Frustrating spins 5/2 on a square with coupled diagonals

All 4 sites have spin s = 5/2. H = Σ J Sᵢ·Sⱼ over 6 bonds:
J = 4 on 1–3
J = 3 on 1–2, 1–4
J = x on 2–3, 2–4, 3–4
As x rises from 0, bound the first point x* at which the ground state's total spin changes.

Bounds are rounded outwards (lower ones down, upper ones up), and the intercepts and slopes of the states' lines are rounded up. Percentages come from the printed bounds.

Write H = A + xB. For x ≤ 0, Lieb–Mattis applies to the sublattices {1} and {2,3,4}, of spins 5/2 and 3×5/2 = 15/2, so S = 5. Let E be the lowest energy with S = 5, and F that of the other 10 sectors. Certified diagonalization (<0.1 s) gives, at x = 0:
S | multiplets | energy ≥ | slope ⟨B⟩ ≤
1 | 15 | −41.845 | −5.267
2 | 21 | −48.988 | −0.778
3 | 24 | −56.254 | 4.717
4 | 24 | −63.585 | 11.215
5 | 21 | −70.958 | 18.714
6 | 15 | −51.068 | 18.681
7 | 10 | −27.809 | 18.658
8 | 6 | −1.151 | 18.655
The 3 sectors left out have energy ≥ −35.001.

Split B into solvable pieces, with S(…) summing spins:
  0.5 S(2,3,4)² ≥ 0.5×(1/2)×(3/2) = 0.375
Subtract the squares' s(s+1) terms, 1.5×8.75 = 13.125. So B ≥ 0.375 − 13.125 = −12.75. By Weyl, F ≥ −63.585 − 12.75x while E's state at x = 0 gives E ≤ −70.957 + 18.714x, so x* ≥ 7.372/31.464 ≥ 0.234.

E and F are concave, so they lie above their chords and below their states' lines ⟨A⟩ + x⟨B⟩. The spin holds while one of E's lines is under F's chords, and has changed once one of F's lines is under E's chords. A coarse scan first finds the spin changed at x = 1.5, so start there.
x = 1.5: E ≥ −42.931 with line −70.878 + 18.632x, and F ≥ −50.189 (S = 2) with line −48.927 − 0.84x.
  −70.957 + 18.714x minus F's chord is −7.372 at 0 and 7.303 at 1.5, so x* ≥ 1.5×7.372/14.675 ≥ 0.75.
  S = 4's line from x = 0, −63.584 + 11.215x, minus E's chord is 7.374 at 0 and −3.8305 at 1.5, so x* ≤ 1.5×7.374/11.2045 ≤ 0.99.
x = 0.9: E ≥ −54.127 with line −70.941 + 18.683x, and F ≥ −53.504 (S = 4) with line −63.568 + 11.184x.
  [0, 0.9] is safe: at worst, at 0.9, −54.126 < −53.504.
  −70.941 + 18.683x minus F's chord is −0.6223 at 0.9 and 7.2725 at 1.5, so x* ≥ 0.9 + 0.6×0.6223/7.8948 ≥ 0.947.
  −63.568 + 11.184x minus E's chord is 0.6246 at 0.9 and −3.861 at 1.5, so x* ≤ 0.9 + 0.6×0.6246/4.4856 ≤ 0.984.
x = 1: E ≥ −52.259 with line −70.935 + 18.677x, and F ≥ −52.386 (S = 4) with line −63.563 + 11.179x.
  −70.941 + 18.683x minus F's chord is −0.6223 at 0.9 and 0.128 at 1, so x* ≥ 0.9 + 0.1×0.6223/0.7503 ≥ 0.9829.
  −63.568 + 11.184x minus E's chord is 0.6246 at 0.9 and −0.125 at 1, so x* ≤ 0.9 + 0.1×0.6246/0.7496 ≤ 0.9834.

So 0.9829 ≤ x* ≤ 0.9834. The width is 0.051% of the lower end, and Weyl's bound reached 24% of that end. To first order in x, S = 4 would cross at (−63.585 + 70.958)/(18.714 − 11.215) ≈ 0.983. Classical spins start to cant near 1.00. Further diagonalization finds a ground state with S = 4 at x = 0.986; S = 2 at x = 1.5; S = 0 at x = 3 and 4.5; S = 1 at x = 6; S = 2 at x = 9, 15 and 30.